Li₃He¹⁰⁺ as a rectangle, lowest π state: a lower bound from the local energy, built term by term

An electron moves around these fixed nuclei, with positions (x, y, z) in bohr:
  1: charge 2 at (2.04, 1.46, 0)
  2: charge 3 at (2.04, −0.94, 0)
  3: charge 3 at (−1.32, 1.46, 0)
  4: charge 3 at (−1.32, −0.94, 0)
E is the lowest level that is odd in z. In atomic units, without the constant repulsion between the nuclei, H = −∇²/2 + V, where V is the sum over the nuclei of −(charge)/(distance from the nucleus). The lowest such state is χ = z times a positive function, as it has no nodes beyond those that its symmetry forces. Since ∇²χ = 0, ∇²(χf) = χΔf, where Δf = ∇²f + 2∇χ·∇f/χ.
A variational calculation with many Gaussians gives E ≈ −3.871 (computed). The task is to prove a lower bound without a basis set.

Terms that are alike share a coefficient, and are written as sums:
  Σ is over all the nuclei
  Σ_A is over nucleus 1
  Σ_B is over nucleus 2
  Σ_C is over nucleus 3
  Σ_D is over nucleus 4
  Σ_K is over the pair (1, 2), 2.4 apart
  Σ_M is over the pair (1, 3), 3.4 apart
  Σ_N is over the pair (2, 4), 3.4 apart
  Σ_O is over the pair (1, 4), 4.1 apart
  Σ_P is over the pair (2, 3), 4.1 apart
Inside a sum, a is the electron's distance from the first nucleus and b from the second. So |∇a| = 1 and Δa = 4/a, and c = ∇a·∇b is the cosine of the angle between the directions to the two nuclei. Also r² = x² + y² + z².

The local energy of φ = χ exp(−S) is
  W = Hφ/φ = V + ΔS/2 − |∇S|²/2.
For any state ψ of this symmetry, integration by parts gives ⟨ψ|H − W|ψ⟩ = ∫|∇ψ − ψ∇φ/φ|²/2 ≥ 0, so E ≥ inf W (Barta's inequality). Here S must be finite inside the region. It may have cusps, but no kink across a surface, which would add a delta function to W. W is concave in the coefficients of S, so optimizing them is a convex problem with one constraint for each configuration, and only a few constraints are active. Adding a multiple of f to S changes W at the rate Δf/2 − ∇S·∇f. It can raise the best bound by at most its coefficient times the sum of these rates, weighted by the active constraints' Lagrange multipliers. Limits are for ε → 0⁺. Where W diverges, the constraint is that its leading coefficient is not negative, and the rates are those of that coefficient. The rates use the printed coefficients. Multipliers and optimized values are only computed. The multipliers add up to 1, apart from those where W diverges, and negligible ones are left out. “Proved” means that W ≥ the bound was verified for all configurations by interval arithmetic on boxes, with 1/r as a coordinate far away, and with each pole bounded through its coefficient. Proved bounds are rounded down, and the gaps and their percentages come from the bounds and E as printed.

Start with S = α Σ_A(a) + β Σ_B(a) + γ Σ_C(a) + δ Σ_D(a), a product of orbitals on all the nuclei. W's poles at the nuclei must not be negative, so α ≥ 1, β ≥ 3/2, γ ≥ 3/2 and δ ≥ 3/2. But far away all the ∇a are parallel, so |∇S|² tends to at least 121/4, and the best bound is only −121/8. S needs each cusp only near its own nucleus.

Each new term comes from a scan of simple ones, with additive constants sized from the variational calculation. Every candidate in turn is added, with all the coefficients roughly optimized, and one is picked by how close its bound comes to the computed E, with a penalty for a long formula. The other candidates shown are sampled afterwards, favouring those that gain, but leaving out any that beat it or nearly tie. Pairs of the candidates shown are tried too, though some may be skipped. A pair is kept only if it looks clearly better than those tried that include the term picked and have no tiny coefficient. The search also tries dropping a term that it added earlier, or changing any additive constant in it. These tries are reported only when they are adopted.

Round 1. About 410 candidates are tried for a term ηf, including these:
  f = Σ_B(1/(0.5 + a²)), Δf = Σ_B(8a²/(0.5 + a²)³ − 10/(0.5 + a²)²).
  f = Σ_B(ln(5 + a)), Δf = Σ_B(4/(a(5 + a)) − 1/(5 + a)²).
  f = ln(Σ(exp(−0.8a))), for which, with m for the sum, ∇m = Σ((−0.8 exp(−0.8a))∇a), Δm = Σ((0.64 − 3.2/a) exp(−0.8a)) and Δf = Δm/m − |∇m|²/m².
  f = Σ_K(ln(a² + b²)), Δf = Σ_K(20/(a² + b²) − 4a²/(a² + b²)² − 4b²/(a² + b²)² − 8abc/(a² + b²)²).
With all the coefficients optimized again:
  f | best η | bound
  Σ_B(1/(0.5 + a²)) | no gain (meaning under about 1% of what is left to gain)
  Σ_B(ln(5 + a)) | 7.7 | −12.40
  ln(Σ(exp(−0.8a))) | −2.2 | −4.00
  Σ_K(ln(a² + b²)) | no gain
Keep ln(Σ(exp(−0.8a))), so that S = α Σ_A(a) + β Σ_B(a) + γ Σ_C(a) + δ Σ_D(a) + η ln(Σ(exp(−0.8a))).
With η = −2.22, δ = 0.14, γ = 0.2, β = 0.2 and α = −0.05, E ≥ −4.007 is proved, which leaves a gap of 0.14 to the computed E.
At the optimum, the active constraints are:
  (1) (−0.77, −0.02, 1.17), 1.6 from nucleus 4: multiplier 0.78
  (2) (2.84, −0.86, 0), 0.80 from nucleus 2: multiplier 0.09
  (3) (−1.4, 2.3, 0), 0.84 from nucleus 3: multiplier 0.07
  (4) (−1.9, −1.2, 0), 0.64 from nucleus 4: multiplier 0.06

Round 2. About 410 candidates are tried for a term ζf, including these:
  f = Σ_O(ln(0.5 + (a − b)²)), Δf = Σ_O(8(a − b)/(a(0.5 + (a − b)²)) − 8(a − b)/(b(0.5 + (a − b)²)) + 4(1 − c)/(0.5 + (a − b)²) + 8(a − b)²(c − 1)/(0.5 + (a − b)²)²).
  f = ln(Σ_A(exp(−1.2a)) + 5 Σ_B(exp(−1.2a)) + Σ_C(exp(−1.2a)) + Σ_D(exp(−1.2a))).
  f = ln(5 Σ_A(exp(−1.2a)) + Σ_B(exp(−1.2a)) + Σ_C(exp(−1.2a)) + Σ_D(exp(−1.2a))).
  f = Σ_M(a/(a + b)), Δf = Σ_M(4/(a(a + b)) − 2(3 + c)/(a + b)² − 4a/(b(a + b)²) + 4a(1 + c)/(a + b)³).
With all the coefficients optimized again:
  f | rates at (1), (2), (3), (4) | weighted sum | best ζ | bound
  Σ_O(ln(0.5 + (a − b)²)) | −0.57, −1.7, 2.9, −1.3 | −0.47 | −0.014 | −3.999
  ln(Σ_A(exp(−1.2a)) + 5 Σ_B(exp(−1.2a)) + Σ_C(exp(−1.2a)) + Σ_D(exp(−1.2a))) | 0.22, −0.53, −0.039, −0.86 | 0.070 | 0.36 | −3.983
  ln(5 Σ_A(exp(−1.2a)) + Σ_B(exp(−1.2a)) + Σ_C(exp(−1.2a)) + Σ_D(exp(−1.2a))) | 0.22, −0.013, 0.060, −0.96 | 0.12 | 0.35 | −3.973
  Σ_M(a/(a + b)) | −0.00029, 0.051, −0.018, −0.012 | 0.0024 | no gain
Keep ln(5 Σ_A(exp(−1.2a)) + Σ_B(exp(−1.2a)) + Σ_C(exp(−1.2a)) + Σ_D(exp(−1.2a))), so that S = α Σ_A(a) + β Σ_B(a) + γ Σ_C(a) + δ Σ_D(a) + η ln(Σ(exp(−0.8a))) + ζ ln(5 Σ_A(exp(−1.2a)) + Σ_B(exp(−1.2a)) + Σ_C(exp(−1.2a)) + Σ_D(exp(−1.2a))).
With ζ = 0.3, η = −2.73, δ = 0.16, γ = 0.16, β = 0.12 and α = −0.009, E ≥ −3.975 is proved, which leaves a gap of 0.10.
At the optimum, the active constraints are:
  (1) (−0.3, 0.4, 1.1), 1.8 from nucleus 3: multiplier 0.52
  (2) (−1.34, −0.99, 1.02), 1.0 from nucleus 4: multiplier 0.39
  (3) (−1.7, 2, 0), 0.66 from nucleus 3: multiplier 0.08
  (4) (2.7, −1.1, 0), 0.68 from nucleus 2: multiplier 0.01

Round 3. About 400 candidates are tried for a term κf, including these:
  f = Σ_M((a − b)²), Δf = Σ_M(20 − 8a/b − 8b/a − 4c).
  f = ln(Σ_A(exp(−2a)) + Σ_B(exp(−2a)) + 5 Σ_C(exp(−2a)) + Σ_D(exp(−2a))).
  f = √(5 + r²), Δf = 5/√(5 + r²) − r²/((5 + r²)√(5 + r²)).
  f = ln(Σ_A(exp(−3a)) + Σ_B(exp(−3a)) + Σ_C(exp(−3a)) + 30 Σ_D(exp(−3a))).
  f = Σ_K((a − b)²/(a + b)²), Δf = Σ_K(8(a − b)/(a(a + b)²) − 8(a − b)/(b(a + b)²) + 4(1 − c)/(a + b)² − 8(a − b)²/(a(a + b)³) − 8(a − b)²/(b(a + b)³) + 12(1 + c)(a − b)²/(a + b)⁴).
  f = ln(Σ(1/(5 + a)⁴)), for which, with m for the sum, ∇m = Σ((−4/(5 + a)⁵)∇a), Δm = Σ(20/(5 + a)⁶ − 16/(a(5 + a)⁵)) and Δf = Δm/m − |∇m|²/m².
  f = Σ_O(a/(1 + b)), Δf = Σ_O(4/(a(1 + b)) − 4a/(b(1 + b)²) − 2c/(1 + b)² + 2a/(1 + b)³).
With all the coefficients optimized again:
  f | rates at (1), (2), (3), (4) | weighted sum | best κ | bound
  Σ_M((a − b)²) | 2.6, 0.33, −10, −4.7 | 0.63 | 0.0068 | −3.971
  ln(Σ_A(exp(−2a)) + Σ_B(exp(−2a)) + 5 Σ_C(exp(−2a)) + Σ_D(exp(−2a))) | −0.0091, 0.027, −1.7, −1.5 | −0.15 | no gain
  √(5 + r²) | 0.45, −0.17, −1.0, −1.1 | 0.077 | 0.94 | −3.942
  ln(Σ_A(exp(−3a)) + Σ_B(exp(−3a)) + Σ_C(exp(−3a)) + 30 Σ_D(exp(−3a))) | 0.12, −0.79, −2.4, −2.4 | −0.46 | −0.018 | −3.968
  Σ_K((a − b)²/(a + b)²) | 0.021, 0.0023, −0.0060, −0.15 | 0.0098 | no gain
  ln(Σ(1/(5 + a)⁴)) | −0.017, 0.10, −0.12, −0.12 | 0.019 | 0.52 | −3.966
  Σ_O(a/(1 + b)) | 0.33, −0.10, 0.12, 0.085 | 0.14 | 0.037 | −3.969
Keep √(5 + r²), so that S = α Σ_A(a) + β Σ_B(a) + γ Σ_C(a) + δ Σ_D(a) + η ln(Σ(exp(−0.8a))) + ζ ln(5 Σ_A(exp(−1.2a)) + Σ_B(exp(−1.2a)) + Σ_C(exp(−1.2a)) + Σ_D(exp(−1.2a))) + κ√(5 + r²).
With κ = 0.9, ζ = 0.4, η = −3.41, δ = −0.18, γ = −0.22, β = −0.29 and α = −0.1, E ≥ −3.945 is proved, which leaves a gap of 0.074.
At the optimum, the active constraints are:
  (1) (−0.06, 0.54, 1.53), 2.2 from nucleus 3: multiplier 0.56
  (2) (−1.51, −0.42, 0.86), 1.0 from nucleus 4: multiplier 0.4
  (3) (2.4, −1, 0), 0.36 from nucleus 2: multiplier 0.04

Round 4. About 400 candidates are tried for a term νf, including these:
  f = Σ_N(ab/(a + b)), Δf = Σ_N(4a/(b(a + b)) + 4b/(a(a + b)) + 2c/(a + b) − 2a(3 + c)/(a + b)² − 2b(3 + c)/(a + b)² + 4ab(1 + c)/(a + b)³).
  f = Σ_A(a²/(1 + a)), Δf = Σ_A(10/(1 + a) − 8a/(1 + a)² + 2a²/(1 + a)³).
  f = ln(Σ(a)), for which, with m for the sum, ∇m = Σ((1)∇a), Δm = Σ(4/a) and Δf = Δm/m − |∇m|²/m².
  f = Σ_M((a − b)⁴), Δf = Σ_M(16(a − b)³/a − 16(a − b)³/b + 24(1 − c)(a − b)²).
  f = Σ_A(a²/(5 + a)), Δf = Σ_A(10/(5 + a) − 8a/(5 + a)² + 2a²/(5 + a)³).
With all the coefficients optimized again:
  f | rates at (1), (2), (3) | weighted sum | best ν | bound
  Σ_N(ab/(a + b)) | −0.16, 0.26, 2.7 | 0.12 | 0.24 | −3.931
  Σ_A(a²/(1 + a)) | 0.234, −0.291, −0.0259 | 0.014 | 0.65 | −3.936
  ln(Σ(a)) | −0.049, −0.0026, −0.0064 | −0.029 | −0.49 | −3.927
  Σ_M((a − b)⁴) | 3.85, −3.00, −29.1 | −0.21 | no gain
  Σ_A(a²/(5 + a)) | 0.19, −0.18, 0.030 | 0.036 | 0.26 | −3.936
Keep ln(Σ(a)), so that S = α Σ_A(a) + β Σ_B(a) + γ Σ_C(a) + δ Σ_D(a) + η ln(Σ(exp(−0.8a))) + ζ ln(5 Σ_A(exp(−1.2a)) + Σ_B(exp(−1.2a)) + Σ_C(exp(−1.2a)) + Σ_D(exp(−1.2a))) + κ√(5 + r²) + ν ln(Σ(a)).
With ν = −0.5, κ = 1, ζ = 0.44, η = −3.55, δ = −0.18, γ = −0.215, β = −0.31 and α = −0.038, E ≥ −3.929 is proved, which leaves a gap of 0.058.
At the optimum, the active constraints are:
  (1) (−0.2, 0.5, 1.8), 2.3 from nucleus 3: multiplier 0.35
  (2) (−1.4, −0.7, 1.3), 1.3 from nucleus 4: multiplier 0.25
  (3) (0.1, 0.5, 0), 1.7 from nucleus 3: multiplier 0.18
  (4) (−1.93, −0.41, 0), 0.81 from nucleus 4: multiplier 0.15
  (5) (2.5, −1, 0), 0.46 from nucleus 2: multiplier 0.05
  (6) (−0.8, 0.2, 0), 1.3 from nucleus 4: multiplier 0.02

Round 5. About 400 candidates are tried for a term τf, including these:
  f = y²/√(2 + r²), Δf = −9y²/((2 + r²)√(2 + r²)) + 3r²y²/((2 + r²)²√(2 + r²)) + 2/√(2 + r²).
  f = ln(Σ_A(exp(−1.5a)) + Σ_B(exp(−1.5a)) + Σ_C(exp(−1.5a)) + 30 Σ_D(exp(−1.5a))).
  f = Σ_N((a − b)²), Δf = Σ_N(20 − 8a/b − 8b/a − 4c).
  f = Σ_P(ln(5 + ab)), Δf = Σ_P(4a/(b(5 + ab)) + 4b/(a(5 + ab)) + 2c/(5 + ab) − a²/(5 + ab)² − b²/(5 + ab)² − 2abc/(5 + ab)²).
  f = ln(1.5 Σ_A(exp(−1.5a)) + Σ_B(exp(−1.5a)) + Σ_C(exp(−1.5a)) + Σ_D(exp(−1.5a))).
  f = Σ_M(a/(1 + b)), Δf = Σ_M(4/(a(1 + b)) − 4a/(b(1 + b)²) − 2c/(1 + b)² + 2a/(1 + b)³).
  f = Σ_P((a − b)³), Δf = Σ_P(−12a²/b + 48a + 12b²/a − 48b − 12ac + 12bc).
With all the coefficients optimized again:
  f | rates at (1), (2), (3), (4), (5), (6) | weighted sum | best τ | bound
  y²/√(2 + r²) | 0.34, 0.21, 0.25, 0.50, 0.036, 0.55 | 0.30 | 0.015 | −3.924
  ln(Σ_A(exp(−1.5a)) + Σ_B(exp(−1.5a)) + Σ_C(exp(−1.5a)) + 30 Σ_D(exp(−1.5a))) | 0.88, 0.21, −0.65, −1.7, −2.3, −2.0 | −0.17 | −0.095 | −3.917
  Σ_N((a − b)²) | 1.8, −0.44, 2.7, −14, −25, 0.17 | −2.3 | −0.0069 | −3.918
  Σ_P(ln(5 + ab)) | −0.196, −0.225, 0.325, 0.0514, 1.24, 0.509 | 0.014 | 0.12 | −3.927
  ln(1.5 Σ_A(exp(−1.5a)) + Σ_B(exp(−1.5a)) + Σ_C(exp(−1.5a)) + Σ_D(exp(−1.5a))) | 1.1, 0.49, −0.36, −1.2, −3.1, −1.1 | 0.086 | 0.073 | −3.924
  Σ_M(a/(1 + b)) | 0.15, 0.0097, 0.45, −0.58, 0.095, −0.19 | 0.050 | 0.018 | −3.927
  Σ_P((a − b)³) | 6.3, 5.5, 8.8, −13, 190, 12 | 13 | 0.00063 | −3.922
Keep ln(Σ_A(exp(−1.5a)) + Σ_B(exp(−1.5a)) + Σ_C(exp(−1.5a)) + 30 Σ_D(exp(−1.5a))), so that S = α Σ_A(a) + β Σ_B(a) + γ Σ_C(a) + δ Σ_D(a) + η ln(Σ(exp(−0.8a))) + ζ ln(5 Σ_A(exp(−1.2a)) + Σ_B(exp(−1.2a)) + Σ_C(exp(−1.2a)) + Σ_D(exp(−1.2a))) + κ√(5 + r²) + ν ln(Σ(a)) + τ ln(Σ_A(exp(−1.5a)) + Σ_B(exp(−1.5a)) + Σ_C(exp(−1.5a)) + 30 Σ_D(exp(−1.5a))).
With τ = −0.09, ν = −0.5, κ = 0.97, ζ = 0.3, η = −3.13, δ = −0.24, γ = −0.127, β = −0.255 and α = −0.066, E ≥ −3.919 is proved, which leaves a gap of 0.048.

So far, S = −0.066 Σ_A(a) − 0.255 Σ_B(a) − 0.127 Σ_C(a) − 0.24 Σ_D(a) − 3.13 ln(Σ(exp(−0.8a))) + 0.3 ln(5 Σ_A(exp(−1.2a)) + Σ_B(exp(−1.2a)) + Σ_C(exp(−1.2a)) + Σ_D(exp(−1.2a))) + 0.97√(5 + r²) − 0.5 ln(Σ(a)) − 0.09 ln(Σ_A(exp(−1.5a)) + Σ_B(exp(−1.5a)) + Σ_C(exp(−1.5a)) + 30 Σ_D(exp(−1.5a)))
gives E ≥ −3.919. The gap is 1.2% of the binding energy, −E.

The search went further. Those steps are left out, as each gained little or was not proved, but they did lead to a better bound. The best one proved is E ≥ −3.915, which leaves a gap of 0.044, and comes from
  S = −0.083 Σ_A(a) − 0.263 Σ_B(a) − 0.149 Σ_C(a) − 0.24 Σ_D(a) − 3.283 ln(Σ(exp(−0.8a))) + 0.41 ln(5 Σ_A(exp(−1.2a)) + Σ_B(exp(−1.2a)) + Σ_C(exp(−1.2a)) + Σ_D(exp(−1.2a))) + √(5 + r²) − 0.5 ln(Σ(a)) − 0.08 ln(Σ_A(exp(−1.5a)) + Σ_B(exp(−1.5a)) + Σ_C(exp(−1.5a)) + 30 Σ_D(exp(−1.5a))) − 0.03 ln(30 Σ_A(exp(−1.5a)) + Σ_B(exp(−1.5a)) + Σ_C(exp(−1.5a)) + Σ_D(exp(−1.5a))).